Is there a gap in a qubit chain with the moves 0011 ↔ 0110, 0101 ↔ 1100 and 0111 ↔ 1011?

Each site of an infinite chain has the states |0⟩, |1⟩, and H = Σhᵢ, where hᵢ acts on 4 consecutive sites as P₁ + P₂ + P₃ + P₄, with orthogonal projectors on
P₁: 2|0011⟩ − |0110⟩
P₂: |0101⟩ − 3|1100⟩
P₃: 3|0111⟩ − |1011⟩
P₄: |0010⟩
Bound Δ, the infimum of the positive spectrum over all finite defects and domain walls between zero-energy states.

All bounds are rounded outwards (lower ones down, upper ones up). The percentage width comes from the printed bounds, as does the percentage after “at least”, which is rounded down.

The moves conserve the count N(1). Up to period 3, the repeating patterns on which no term acts are 0 and 1.

Upper bounds. H maps a finite defect in such patterns only to other shapes and positions of it, and any positive level among these is at least Δ (z is the Bloch phase per step, tried at ±1). A search of hundreds of defects for low levels gave these examples:
- …000 1 000… cannot move. On it H = 1.
- …000 11 000… and …000 101 000… form a closed class, which travels in steps of 1. On it 10H = [[19−4z−4z⁻¹,−3], [−3,11]]. At z = 1 the lowest level is 4/5.
- …111 0 111… only hops, in steps of 1. On it 10H = 10 − 3z − 3z⁻¹. At z = 1 this is 2/5.
- …111 001 000… reaches more than 1000 shapes. Keeping 3, 10, 40, 200, 1000 of them, always adding the narrowest neighbour (widths up to 5, 7, 7, 9, 12), and minimizing ⟨H²⟩/⟨H⟩, which ignores zero modes, gives Δ ≤ 1.33, 0.208, 0.0967, 0.0945, 0.0940.

On 5 sites, h₁+h₂ splits the strings on which it acts into connected classes. Those with the lowest nonzero levels are:
00010 (and 2 more with this spectrum): 1
00011 00101 00110 01100: [[8,0,−4,0], [0,11,0,−3], [−4,0,10,−4], [0,−3,−4,11]]/10, characteristic polynomial (5x − 4)(5x − 6)(5x² − 10x + 3), eigenvalues (5 − √10)/5, 4/5, 6/5, (5 + √10)/5
00111 01011 01101 11001: [[17,−3,−4,0], [−3,2,0,−3], [−4,0,2,0], [0,−3,0,9]]/10, characteristic polynomial x(x − 1)(100x² − 200x + 27), eigenvalues 0, (10 − √73)/10, 1, (10 + √73)/10
01110 10011 10110: [[9,0,−3], [0,8,−4], [−3,−4,3]]/10, characteristic polynomial x(50x² − 100x + 49), eigenvalues 0, (10 − √2)/10, (10 + √2)/10
01111 10111 11011: [[9,−3,0], [−3,10,−3], [0,−3,1]]/10, eigenvalues 0, 7/10, 13/10

On 7 sites, h₁+h₂+h₃+h₄ has these lowest classes:
0000011 0000101 0000110 0001010 0001100 0010100 0011000 0110000: [[8,0,−4,0,0,0,0,0], [0,11,0,0,−3,0,0,0], [−4,0,10,0,−4,0,0,0], [0,0,0,11,0,0,−3,0], [0,−3,−4,0,19,0,−4,0], [0,0,0,0,0,11,0,−3], [0,0,0,−3,−4,0,19,−4], [0,0,0,0,0,−3,−4,11]]/10, eigenvalues 0.431, 0.691, 0.948, 1.03, …
the 13 strings connected to 0000111: eigenvalues 0.129, 0.385, 0.564, 0.803, …
the 25 strings connected to 0001111: eigenvalues 0.0407, 0.0619, 0.124, 0.135, …
the 18 strings connected to 0011111: eigenvalues 0.0342, 0.0396, 0.0954, 0.138, …
the 9 strings connected to 0101010: eigenvalues 0.0941, 0.424, 0.727, 1, …
0111010 1001110 1010011 1010110 1011010 1110010: [[9,0,0,0,−3,0], [0,17,0,−3,−4,0], [0,0,8,−4,0,0], [0,−3,−4,4,0,−3], [−3,−4,0,0,3,0], [0,0,0,−3,0,19]]/10, eigenvalues 0.0249, 0.142, 0.977, 1.02, …
0111111 1011111 1101111 1110111 1111011: [[9,−3,0,0,0], [−3,10,−3,0,0], [0,−3,10,−3,0], [0,0,−3,10,−3], [0,0,0,−3,1]]/10, characteristic polynomial x(100x² − 170x + 61)(100x² − 230x + 121), eigenvalues 0, (17 − 3√5)/20, (23 − 3√5)/20, (17 + 3√5)/20, (23 + 3√5)/20

Lower bounds. Let εₘ be the least nonzero level of m consecutive terms with open ends. Terms more than 3 apart commute, so their products are ≥ 0, and ‖h‖ ≤ 1. Squaring the block and adding its translates, as Knabe did, then gives Δ ≥ (mεₘ − 3²)/(m − 3), which no length below makes positive. More flexibly, a semidefinite program makes Σᵢⱼhᵢhⱼ/(m − |i − j|) − γΣhᵢ/m + Y⊗1 − 1⊗Y ≥ 0 on the block, where Y acts on the excited states of m − 1 terms, within each class of strings that they connect. Over all translates Y cancels and only distant products are missing, so H² ≥ γH and Δ ≥ γ.
m | largest matrix | εₘ ≥ | in the class of | unknowns in Y | γ | seconds
4 | 25 | 0.0249 | 0111010 | 128 | fails (≈ −0.53) | 0.08
5 | 63 | 0.0345 | 00111111 | 733 | fails (≈ −0.17) | 0.3
6 | 119 | 0.0347 | 001111111 | 4146 | 0.0521 | 16
7 | 241 | 0.0347 | 0011111111 | – | not run | 0.09

What mattered at m = 6. Each version of that inequality is limited by a worst block state (uncertified), whose products at distance 0, 1, … add up to about the best γ, in units of its energy. With Y = 0 it has <1, ≈0, 55, <1, 6, 39% of its energy on successive terms, whereas Y forces equal shares.
version | % of its energy in the leading parts of h | products by distance | γ
Y = 0 | P₂: 55, P₃: 42, P₁: 3 | 1.000, 0.198, −0.439, −1.657, 0.0003, ≈0 | none
no products beyond distance 3 | P₂: 47, P₄: 27, P₃: 24, P₁: 2 | 1.000, 0.016, −0.498, −0.730 | none
full | P₂: 43, P₃: 28, P₄: 15, P₁: 14 | 1.0000, −0.1137, −0.4786, −0.3931, 0.0213, 0.0164 | 0.0521

So 0.0521 ≤ Δ ≤ 0.0940, a width of 45% of the upper bound. The level ε₇ ≤ 0.0348, with ≈0, <1, <1, 58, 1, 11, 30% of its energy on successive terms, lies at least 33% below Δ: the ends put it inside the bulk gap.